Sturm sequences for a spin-1 condensate of 15 atoms

Three boson modes hold 15 atoms with n₊ = n₋, and H = Un₀n₊ + δn₊ + g(a₊†a₋†a₀² + h.c.). Enclose the two lowest levels E₀ and E₁ for
  (a) U = −1, δ = 2, g = 1
  (b) U = −2, δ = 2, g = 1
  (c) U = 3, δ = 4, g = 3
  (d) U = 1, δ = 1, g = 1

Bounds are rounded outwards (lower ones down, upper ones up), and square roots are rounded up. Percentages come from the rounded numbers as printed, and are rounded up.

(a) In the states with n₊ = k, for k = 0 to 7, H is tridiagonal, and the squared element from k to k + 1 is cₖ = g²(k + 1)²(15 − 2k)(14 − 2k). The diagonal is d = (0, −11, −18, −21, −20, −15, −6, 7), and c = (210, 624, 990, 1152, 1050, 720, 294). With √c ≤ (14.5, 25, 31.5, 34, 32.5, 26.9, 17.2), Gershgorin gives E₀ ≥ −86.5. Gaussian elimination writes H − E as a sum of squares, weighted by the pivots q₀ = d₀ − E and qₖ₊₁ = dₖ₊₁ − E − cₖ/qₖ. By Sylvester's law of inertia, as many are negative as there are levels below E. They are exact fractions, shown rounded:
E | pivots (rounded) | levels below E
−76 | 76.00, 62.24, 47.97, 34.36, 22.48, 14.28, 19.59, 68.00 | 0
−75 | 75.00, 61.20, 46.80, 32.85, 19.93, 7.31, −29.44, 91.98 | 1
−51 | 51.00, 35.88, 15.61, −33.42, 65.47, 19.96, 8.93, 25.08 | 1
−50 | 50.00, 34.80, 14.07, −41.37, 57.85, 16.85, 1.27, −174.98 | 2
So −76 < E₀ < −75 and −51 < E₁ < −50. E₁ − E₀ is 25 to within 4.0%.

(b) The diagonal is d = (0, −24, −40, −48, −48, −40, −24, 0), and c = (210, 624, 990, 1152, 1050, 720, 294). With √c ≤ (14.5, 25, 31.5, 34, 32.5, 26.9, 17.2), Gershgorin gives E₀ ≥ −114.5.
E | pivots (rounded) | levels below E
−102 | 102.00, 75.94, 53.78, 35.59, 21.63, 13.46, 24.53, 90.01 | 0
−101 | 101.00, 74.92, 52.67, 34.20, 19.32, 6.65, −31.24, 110.41 | 1
−73 | 73.00, 46.12, 19.47, −25.84, 69.57, 17.91, 8.79, 39.57 | 1
−72 | 72.00, 45.08, 18.16, −30.52, 61.75, 15.00, −0.02, 19532.78 | 2
So −102 < E₀ < −101 and −73 < E₁ < −72. E₁ − E₀ is 29 to within 3.5%.

(c) The diagonal is d = (0, 43, 74, 93, 100, 95, 78, 49), and c = (1890, 5616, 8910, 10368, 9450, 6480, 2646). With √c ≤ (43.5, 75, 94.4, 101.9, 97.3, 80.5, 51.5), Gershgorin gives E₀ ≥ −103.3.
E | pivots (rounded) | levels below E
−85 | 85.00, 105.76, 105.90, 93.86, 74.54, 53.23, 41.26, 69.87 | 0
−84 | 84.00, 104.50, 104.26, 91.54, 70.74, 45.41, 19.29, −4.17 | 1
−45 | 45.00, 46.00, −3.09, 3024.34, 141.57, 73.25, 34.54, 17.38 | 1
−44 | 44.00, 44.05, −9.50, 1074.44, 134.35, 68.66, 27.62, −2.79 | 2
So −85 < E₀ < −84 and −45 < E₁ < −44. E₁ − E₀ is 40 to within 2.5%.

(d) The diagonal is d = (0, 14, 24, 30, 32, 30, 24, 14), and c = (210, 624, 990, 1152, 1050, 720, 294). With √c ≤ (14.5, 25, 31.5, 34, 32.5, 26.9, 17.2), Gershgorin gives E₀ ≥ −35.5.
E | pivots (rounded) | levels below E
−29.1 | 29.10, 35.88, 35.71, 31.38, 24.39, 16.04, 8.22, 7.31 | 0
−29 | 29.00, 35.76, 35.55, 31.15, 24.02, 15.29, 5.90, −6.85 | 1
−15.7 | 15.70, 16.32, 1.47, −625.69, 49.54, 24.51, 10.32, 1.21 | 1
−15.6 | 15.60, 16.14, 0.93, −1013.67, 48.74, 24.06, 9.67, −0.81 | 2
So −29.1 < E₀ < −29 and −15.7 < E₁ < −15.6. E₁ − E₀ is 13.4 to within 0.8%.